Ground-state bootstrap of a soft mode with three components

On the whole of ℝ³, with ħ = 1, H = ½(p_x² + p_y² + p_z²) + V and
  V = (x² + y² + z²) + 0.5(x² + y² + z²)² + 0.5(x² + y² + z²)³ + 3x.
Bound the ground energy E₀ on both sides.

Bounds, including derived ones, are rounded outwards (lower ones down, upper ones up). Widths and growth factors come from the printed numbers, and keep two significant digits.

Expanded, V = 0.5x⁶ + 1.5x⁴y² + 1.5x⁴z² + 1.5x²y⁴ + 3x²y²z² + 1.5x²z⁴ + 0.5y⁶ + 1.5y⁴z² + 1.5y²z⁴ + 0.5z⁶ + 0.5x⁴ + x²y² + x²z² + 0.5y⁴ + y²z² + 0.5z⁴ + x² + y² + z² + 3x. The ground state is invariant under z → −z, y → −y and (y, z) → (z, y). The partial derivatives of V are
  V_x = 3x⁵ + 6x³y² + 6x³z² + 3xy⁴ + 6xy²z² + 3xz⁴ + 2x³ + 2xy² + 2xz² + 2x + 3
  V_y = 3x⁴y + 6x²y³ + 6x²yz² + 3y⁵ + 6y³z² + 3yz⁴ + 2x²y + 2y³ + 2yz² + 2y
  V_z = 3x⁴z + 6x²y²z + 6x²z³ + 3y⁴z + 6y²z³ + 3z⁵ + 2x²z + 2y²z + 2z³ + 2z
Stationarity, ⟨[H, O]⟩ = 0, gives
  O = xp_x: ⟨p_x²⟩ = 3⟨x⁶⟩ + 6⟨x⁴y²⟩ + 6⟨x⁴z²⟩ + 3⟨x²y⁴⟩ + 6⟨x²y²z²⟩ + 3⟨x²z⁴⟩ + 2⟨x⁴⟩ + 2⟨x²y²⟩ + 2⟨x²z²⟩ + 2⟨x²⟩ + 3⟨x⟩
  O = yp_y: ⟨p_y²⟩ = 3⟨x⁴y²⟩ + 6⟨x²y⁴⟩ + 6⟨x²y²z²⟩ + 3⟨y⁶⟩ + 6⟨y⁴z²⟩ + 3⟨y²z⁴⟩ + 2⟨x²y²⟩ + 2⟨y⁴⟩ + 2⟨y²z²⟩ + 2⟨y²⟩
  O = p_x: 3⟨x⁵⟩ + 6⟨x³y²⟩ + 6⟨x³z²⟩ + 3⟨xy⁴⟩ + 6⟨xy²z²⟩ + 3⟨xz⁴⟩ + 2⟨x³⟩ + 2⟨xy²⟩ + 2⟨xz²⟩ + 2⟨x⟩ + 3 = 0
So E₀ = ⟨ε⟩, with ε = 2x⁶ + 6x⁴y² + 6x⁴z² + 6x²y⁴ + 12x²y²z² + 6x²z⁴ + 2y⁶ + 6y⁴z² + 6y²z⁴ + 2z⁶ + 1.5x⁴ + 3x²y² + 3x²z² + 1.5y⁴ + 3y²z² + 1.5z⁴ + 2x² + 2y² + 2z² + 4.5x.

Every state has ⟨O†O⟩ ≥ 0, and the ground state also has ⟨O†[H, O]⟩ ≥ 0, as O cannot lower its energy. For O = ∂_x + W, with a polynomial W, these are ⟨P⟩ ≥ 0 and ⟨N⟩ ≥ 0, where
  P = xV_x + W² − W_x, N = ½V_xx − 2WV_x + 0.5|∇W|², and likewise in the other variables.

From below:
  O = ∂_x + 1.1 + 2x − 0.21x² + 0.01y² + 0.01z² + 0.62x³ + 0.84xy² + 0.84xz²: P₁ = 3.3844x⁶ + 7.0416x⁴y² + 7.0416x⁴z² + 3.7056x²y⁴ + 7.4112x²y²z² + 3.7056x²z⁴ − 0.2604x⁵ − 0.3404x³y² − 0.3404x³z² + 0.0168xy⁴ + 0.0336xy²z² + 0.0168xz⁴ + 4.5241x⁴ + 5.3558x²y² + 5.3558x²z² + 0.0001y⁴ + 0.0002y²z² + 0.0001z⁴ + 0.524x³ + 1.888xy² + 1.888xz² + 3.678x² − 0.818y² − 0.818z² + 7.82x − 0.79
  O = ∂_y + 2.1y − 0.31xy + 0.32x²y + 0.55y³ + 0.55yz²: P₂ = 3.1024x⁴y² + 6.352x²y⁴ + 6.352x²y²z² + 3.3025y⁶ + 6.605y⁴z² + 3.3025y²z⁴ − 0.1984x³y² − 0.341xy⁴ − 0.341xy²z² + 3.4401x²y² + 4.31y⁴ + 4.31y²z² − 1.302xy² − 0.32x² + 4.76y² − 0.55z² + 0.31x − 2.1
  O = ∂_z + 2.1z − 0.31xz + 0.32x²z + 0.55y²z + 0.55z³: P₃ = 3.1024x⁴z² + 6.352x²y²z² + 6.352x²z⁴ + 3.3025y⁴z² + 6.605y²z⁴ + 3.3025z⁶ − 0.1984x³z² − 0.341xy²z² − 0.341xz⁴ + 3.4401x²z² + 4.31y²z² + 4.31z⁴ − 1.302xz² − 0.32x² − 0.55y² + 4.76z² + 0.31x − 2.1
  ε − 0.502P₁ − 0.501P₂ − 0.501P₃ − 0.015V_x = 0.3010312x⁶ + 0.9108144x⁴y² + 0.9108144x⁴z² + 0.9574368x²y⁴ + 1.9148736x²y²z² + 0.9574368x²z⁴ + 0.3454475y⁶ + 1.0363425y⁴z² + 1.0363425y²z⁴ + 0.3454475z⁶ + 0.0857208x⁵ + 0.1802792x³y² + 0.1802792x³z² + 0.1174074xy⁴ + 0.2348148xy²z² + 0.1174074xz⁴ − 0.7710982x⁴ − 1.4121017x²y² − 1.4121017x²z² − 0.6593602y⁴ − 1.3187204y²z² − 0.6593602z⁴ − 0.293048x³ − 0.325474xy² − 0.325474xz² + 0.474284x² + 0.301426y² + 0.301426z² + 0.23374x + 2.45578
This is 2.422 plus a sum of squares, whose exact Gram blocks have sizes 8, 4 and 4.
Hence E₀ ≥ 2.422.

Give weight 1 to x, y and z and weight 3 to each momentum. Both conditions, for all O up to a total weight, and stationarity, for products of two such O, form a semidefinite program in the moments. Its least and greatest ⟨H⟩ bound E₀, and its duals are checked exactly. The width between the bounds is relative to the zero-point energy, E₀ − min V ≈ 3.93.

constraints | free moments | lower | upper | width | seconds
⟨V⟩ with position moments only | 19 | −1.4405 | none | — | 0.03
weight 3, without ⟨O†[H, O]⟩ ≥ 0 | 18 | 2.435 | none | — | 0.06
weight 3 (23 operators) | 24 | 2.435 | 2.88 | 0.11 | 0.09
weight 4 (47 operators) | 52 | 2.481 | 2.4966 | 0.0040 | 0.3
weight 5 (86 operators) | 94 | 2.493306 | 2.49349 | 4.7×10⁻⁵ | 1
weight 6 (150 operators) | 150 | 2.49337774 | 2.49337856 | 2.1×10⁻⁷ | 7

Trial states give E₀ ≤ 2.526 (Hartree product) and E₀ ≤ 2.49337811 (24 oscillator states a variable). The bootstrap's upper bound passes the first at weight 4.

With constraints left out at weight 4, each bound's distance from the opposite end of the best interval, [2.49337774, 2.49337811], grows by the factor in brackets:

restriction | lower | upper
momenta appear in no product | 2.453 (×3.3) | 2.85 (×110)
no O above weight 3 mixes variables | 2.450 (×3.5) | 2.75 (×80)
⟨O†[H, O]⟩ ≥ 0 only to weight 3, stationarity kept | 2.476 (×1.4) | 2.5006 (×2.2)
⟨O†O⟩ only to weight 3 | 2.439 (×4.4) | 2.66 (×52)
no O of weight 4 acts on y or z | 2.446 (×3.8) | 2.80 (×95)

The same constraints bound other means. The further columns are uncertified.

mean of | certified at weight 4 | a loose optimum at weight 3, without ⟨O†[H, O]⟩ ≥ 0 | Hartree product state
x | [−0.4017, −0.3981] | −0.40 | −0.39
x² | [0.3230, 0.3262] | 0.32 | 0.32
y² | [0.1807, 0.1824] | 0.18 | 0.18
x²y² | [0.0528, 0.0555] | 0.058 | 0.057
y²z² | [0.0301, 0.0337] | 0.034 | 0.032
x⁴ | [0.2396, 0.2463] | 0.26 | 0.23
p_x² | [1.561, 1.583] | 1.54 | 1.58

The covariance of x² and y² is in [−0.0067, −0.0028], so they are anticorrelated. O = y + 0.15xy − 0.01x²y − 0.03y³ − 0.03yz² has zero mean, ⟨O[H, O]⟩ ≤ 0.4234 and ⟨O²⟩ ≥ 0.1537, so E₁ − E₀ ≤ 2.755 (diagonalization gives 2.721). The harmonic approximation min V + ½Σω, with min V ≈ −1.440 and ω ≈ 2.01, 2.01, 3.15, gives 2.145, which is provably too low.